The best order of 7 unequal ions on a ring

7 classical particles move on a circle of radius 1: 4 of kind A (charge q = 2), 1 of kind B (charge q = 3), 1 of kind C (charge q = 4) and 1 of kind D (charge q = 6). A pair at chord distance r adds qq′/r. Find the order in the ground state, and enclose its energy E₀.

Bounds, including the cost of other orders, are rounded outwards (lower ones down, upper ones up), and the closest rival's energy down and its slack up. Percentages come from the printed bounds.

Clusters first. Each pair is best off diametrically opposite, which gives AA 6 × 2, AB 4 × 3, AC 4 × 4, AD 4 × 6, BC 1 × 6, BD 1 × 9, CD 1 × 12. So E₀ ≥ 91. The sum of a triple's three such pair energies has the minimum (certified as below) AAA 6.928 (×4), AAB 9.206 (×6), AAC 11.437 (×6), AAD 15.816 (×6), ABC 14.893 (×4), ABD 20.409 (×4), ACD 24.912 (×4), BCD 30.938 (×1). Each pair lies in 5 triples, and dividing the total by 5 gives E₀ ≥ 103.65. The 35 clusters of 4, divided by 10, give 113.64. The 21 clusters of 5, divided by 10, give 122.04.

In a fixed cyclic order a pair's angle θ stays between 0 and 2π, and with r = 2 sin(θ/2) its energy has a second derivative of at least (1/8)qq′. Under shifts δ with Σqδ = 0, the pairs' Taylor terms ½ × (1/8)qq′(δ − δ′)² add up to (21/16)Σqδ², as Σq = 21. So trial angles with net torques G (per radian) bound their whole order by E ≥ E_trial − Σ (4/21)G²/q. Take AACABAD at 0, 40.8, 92.3, 143.9, 190.3, 237.2, 298.8 degrees. For each later particle, a row gives the distance, the pair energy and the torque on that particle, each calculated from the angles.
A₁ | 0.697, 5.73769, 7.714 | 1.442, 5.54665, 2.664 | 1.902, 2.10352, 0.343 | 1.992, 3.01216, −0.136 | 1.756, 2.27795, −0.621 | 1.018, 11.78686, −9.965
A₂ | 0.869, 9.20714, 9.544 | 1.566, 2.55379, 1.014 | 1.93, 3.10949, 0.424 | 1.98, 2.02066, −0.146 | 1.554, 7.72056, −3.126
C₃ | 0.87, 9.19052, 9.506 | 1.509, 7.95008, 3.455 | 1.907, 4.19527, 0.663 | 1.947, 12.32819, −1.451
A₄ | 0.788, 7.61534, 8.884 | 1.454, 2.75037, 1.298 | 1.952, 6.14687, 0.684
B₅ | 0.796, 7.53866, 8.69 | 1.623, 11.08956, 3.992
A₆ | 1.024, 11.71777, 9.828
particle | G | slack
A₁ | 0.001 | 9.5×10⁻⁸
A₂ | 0.004 | 1.5×10⁻⁶
C₃ | 0.035 | 5.8×10⁻⁵
A₄ | −0.003 | 8.6×10⁻⁷
B₅ | −0.055 | 0.00019
A₆ | 0.056 | 0.00030
D₇ | −0.038 | 4.6×10⁻⁵
The rows' pair energies sum to 30.46483 + 24.61164 + 33.66406 + 16.51258 + 18.62822 + 11.71777. The minimum for AACABAD is therefore in [135.59850, 135.59911].

trial for AACABAD | lower | upper | gap/E₀
equal spacing | 123 | 138 | 11%
equilibrium rounded to 5° | 134.5 | 135.8 | 0.96%
equilibrium rounded to 1° | 135.566 | 135.603 | 0.027%
equilibrium rounded to 0.1° | 135.59850 | 135.59911 | 0.00045%
Measured from the final upper bound, the cluster bounds leave 33%, 24%, 16% and 10%.

The closest rival, AABACAD, taken at 0, 40.4, 86.2, 132.3, 184, 236.8, 298.9, has the torques −0.016, 0.018, −0.036, 0.031, −0.042, 0.026, 0.018, so it can't go below its energy less its slack, 135.6362 − 0.0004 = 135.6358. Certifying all 15 orders (up to rotation and reflection) at their equilibria, in interval arithmetic, took 0.03 s.
rank | order | spacings, each to the nearest degree | E, at least
1 | AACABAD | 41, 52, 52, 46, 47, 62, 61 | 135.59904
2 | AABACAD | 40, 46, 46, 52, 53, 62, 61 | 135.6362
3 | AABCAAD | 41, 46, 59, 52, 41, 61, 61 | 135.6400
4 | AABADAC | 40, 46, 47, 62, 62, 53, 51 | 135.6541
5 | AAACBAD | 40, 40, 51, 59, 47, 62, 61 | 135.6687
6 | AAABCAD | 40, 39, 46, 59, 53, 62, 61 | 135.708
7 | AABDAAC | 40, 46, 69, 61, 41, 51, 51 | 135.715
8 | AAACABD | 40, 40, 51, 52, 47, 69, 61 | 135.725
9 | AAABDAC | 39, 39, 46, 69, 62, 53, 51 | 135.785
10 | AAAACBD | 40, 39, 39, 51, 60, 70, 61 | 135.848
11 | AABAACD | 40, 46, 45, 40, 52, 76, 61 | 135.873
12 | AAABACD | 40, 39, 45, 46, 52, 76, 61 | 135.886
13 | AAABADC | 40, 39, 45, 47, 62, 76, 52 | 135.907
14 | AAAABCD | 40, 39, 39, 46, 59, 76, 61 | 135.979
15 | AAAABDC | 39, 39, 39, 46, 69, 76, 52 | 136.047
The first equilibrium's energy is at most 135.59905. So 135.59904 ≤ E₀ ≤ 135.59905, and the ground state is AACABAD. Any inequivalent order costs at least 0.037 more, about 0.027% of E₀.